Casimir bounds for Fe₈Cr₂ as a 10-site fragment of the face-centred cubic lattice

Sites 1, 2, 4…9 are Fe³⁺ (s = 5/2); sites 3, 10 are Cr³⁺ (s = 3/2). H = Σ J Sᵢ·Sⱼ over 18 bonds (model values, cm⁻¹):
J = 30 on 2–5, 2–8, 3–5, 5–7, 8–9, 8–10
J = 20 on 2–7, 2–9, 7–9
J = 10 on 1–2, 1–4, 1–5, 1–6, 1–8, 4–5, 4–6, 5–8, 6–8
Bound E₀, the lowest of its 2.7×10⁷ energies, by splitting H into solvable pieces.

Bounds, including those in the coupled state's steps, are rounded outwards (lower ones down, upper ones up). Gaps, the slack and its shares come from the printed numbers.

If H is a sum of pieces, E₀ is at least the sum of their lowest eigenvalues. S(A) sums the spins on the sites A, so S(A)² = Σ s(s+1) + 2Σ Sᵢ·Sⱼ. Two such spins of sizes a and b, coupled to c (written a ⊗ b → c), have S(A)·S(B) = [c(c+1) − a(a+1) − b(b+1)]/2. Images are under (3 10)(4 6)(5 8)(7 9).

Minimizing each bond, E₀ ≥ −9×10×(5/2)×(5/2 + 1) − 4×30×(5/2)×(5/2 + 1) − 3×20×(5/2)×(5/2 + 1) − 2×30×(3/2)×(5/2 + 1) = −2677.5. That would need S₅·S(1,2,3,4,7,8) = −5×8.75 − 5.25 = −49, below its minimum −37.5.

A star is a site with some of its neighbours. A linear program shares the couplings among stars:
  10 S₂·S(1,5,7,8,9) ≥ −10×(5/2)×(25/2 + 1) = −337.5
  5 S₅·S(1,2,3,7,8) ≥ −5×(5/2)×(23/2 + 1) = −156.25; likewise S₈·S(1,2,5,9,10)
  5 S₁·S(4,5,6,8) ≥ −5×(5/2)×(10 + 1) = −137.5
  5 S₅·S(2,3,4,7) ≥ −5×(5/2)×(9 + 1) = −125; likewise S₈·S(2,6,9,10)
  5 S₄·S(1,5,6) ≥ −5×(5/2)×(15/2 + 1) = −106.25; likewise S₆·S(1,4,8)
  10 S₅·S(2,3,7) ≥ −10×(5/2)×(13/2 + 1) = −187.5; likewise S₈·S(2,9,10)
  10 S₇·S(2,5,9) ≥ −10×(5/2)×(15/2 + 1) = −212.5; likewise S₉·S(2,7,8)
  10 S₃·S₅ ≥ −10×(3/2)×(5/2 + 1) = −52.5; likewise S₈·S₁₀
Pairs in several pieces get their full J: 2×5 = 10 on 1–4, 1–5, 4–5, 4–6, 5–8; 2×10 + 2×5 = 30 on 2–5, 3–5, 5–7; 2×10 = 20 on 2–7, 7–9 (and pairs equivalent by symmetry). So E₀ ≥ −337.5 − 2×156.25 − 137.5 − 2×125 − 2×106.25 − 2×187.5 − 2×212.5 − 2×52.5 = −2155. No weights do better: ⟨Sᵢ·Sⱼ⟩ = −6.25 on 1–2, 1–5, 1–8, 2–5, 2–8, 4–5, 5–8, 6–8; −7.5 on 1–4, 1–6, 2–7, 2–9, 4–6; −5.25 on 3–5, 8–10; −7.25 on 5–7, 8–9; −6.5 on 7–9 obeys all such inequalities at this energy. But it makes S(1,2,5,8)² = 35 + 2×(−6×6.25) = −40, below its minimum 0.

Adding triangles and tetrahedra:
  5 S(1,2,5,8)² ≥ 0
  5 S(1,4,6)² ≥ 5×(1/2)×(3/2) = 3.75
  10 S(2,5,7)² ≥ 10×(1/2)×(3/2) = 7.5; likewise S(2,8,9)²
  10 S₅·S(3,4) ≥ −10×(5/2)×(4 + 1) = −125; likewise S₈·S(6,10)
  10 S₇·S(5,9) ≥ −10×(5/2)×(5 + 1) = −150; likewise S₉·S(7,8)
  20 S₃·S₅ ≥ −20×(3/2)×(5/2 + 1) = −105; likewise S₈·S₁₀
Pairs in several pieces get their full J: 20 + 10 = 30 on 2–5, 3–5, 5–7; 2×10 = 20 on 7–9 (and pairs equivalent by symmetry). Subtract the squares' s(s+1) terms, 95×8.75 = 831.25. So E₀ ≥ 3.75 + 2×7.5 − 2×125 − 2×150 − 2×105 − 831.25 = −1572.5. Bicliques such as S(1,5)·S(2,4,8) gain nothing.

Any state's mean energy bounds E₀ from above. A collinear state with 2, 3, 4, 7, 8 down frustrates 1–5, 1–6, 2–7, 2–8 and gives −3×187.5 − 2×125 − 2×112.5 − 7×62.5 + 2×62.5 + 125 + 187.5 = −1037.5. In a coupled state Sᵢ acts as gᵢS(A) (projection theorem), with g = 1 at first. Joining A to B adds the energy K times the product S(A)·S(B), where K = Σ J gᵢgⱼ over the bonds between them:
  Align S(3,4) to 4: g = 3/8 for s = 3/2 and 5/8 for s = 5/2.
  Align S(5,9,10) to 13/2: g = 3/13 for s = 3/2 and 5/13 for s = 5/2.
  Align S(7,8) to 5: g = 1/2.
  S₂ with S(7,8), 5/2 ⊗ 5 → 11/2: product (35.75 − 8.75 − 30)/2 = −1.5, K = 20×(1/2) + 30×(1/2) = 25, energy −37.5; g scales by (8.75 − 1.5)/35.75 = 29/143 and 114/143.
  S₁ with S₆, 5/2 ⊗ 5/2 → 3: product (12 − 8.75 − 8.75)/2 = −2.75, K = 10, energy −27.5; g scales by 1/2 and 1/2.
  S(2,7,8) with S(3,4), 11/2 ⊗ 4 → 19/2: product (99.75 − 35.75 − 20)/2 = 22, K = 0, energy 0; g scales by (35.75 + 22)/99.75 = 11/19 and 8/19.
  S(1,6) with S(5,9,10), 3 ⊗ 13/2 → 19/2: product (99.75 − 12 − 48.75)/2 = 19.5, K = 10×(5/13)×(1/2) = 25/13, energy 37.5; g scales by (12 + 19.5)/99.75 = 6/19 and 13/19.
  S(1,5,6,9,10) with S(2,3,4,7,8), 19/2 ⊗ 19/2 → 0: product (0 − 99.75 − 99.75)/2 = −99.75, K > 11.7877, energy < −1175.82.
So E₀ ≤ −37.5 − 27.5 + 37.5 − 1175.82 < −1203.3, with S = 0.

method | certified E₀ | relative gap to −1305.8
18 bonds | ≥ −2677.5 | 105%
+ 182 stars | ≥ −2155.0 | 65%
+ 11 triangles and tetrahedra | ≥ −1572.5 | 20%
+ 25 bicliques | ≥ −1572.5 | 20%
+ mixtures of S(A)², S(B)², S(A)·S(B) (1 s) | ≥ −1381.9 | 5.8%
SDP, ⟨O†O⟩ ≥ 0 for O linear in the spins (25 moments, <0.1 s) | ≥ −1603.2 | 23%
SDP, O quadratic (560 moments, 0.4 s) | ≥ −1321.7 | 1.2%
collinear | ≤ −1037.5 | 21%
coupled | ≤ −1203.3 | 7.8%
matrix-product state (80 multiplets kept, S = 0, 2 s) | ≤ −1305.8 | 0

Uncertified ⟨Sᵢ·Sⱼ⟩, averaged over images, in the matrix-product state (coupled state in brackets): −6.86 (−1.85) on 1–2, −2.99 (−3.45) on 1–4, 1.83 (0.06) on 1–5, −2.63 (−1.92) on 2–5, −1.43 (−1.92) on 2–7, −4.60 (−3.89) on 3–5, −5.98 (−5.27) on 4–5, −5.64 (−4.14) on 4–6, −6.14 (−6.06) on 5–7, −4.38 (−6.06) on 5–8, −6.75 (−6.06) on 7–9. The last split's slack, −1305.8 + 1572.5 = 266.7, divides among its pieces by how far their means in that state (from unrounded correlations) exceed their minima:
piece | mean | minimum | share with images
10 S(2,5,7)² | 58.5 | 7.5 | 38%
5 S(1,2,5,8)² | 47 | 0 | 18%
10 S₇·S(5,9) | −129 | −150 | 16%
10 S₅·S(3,4) | −106 | −125 | 14%
20 S₃·S₅ | −92 | −105 | 10%
5 S(1,4,6)² | 15 | 3.75 | 4%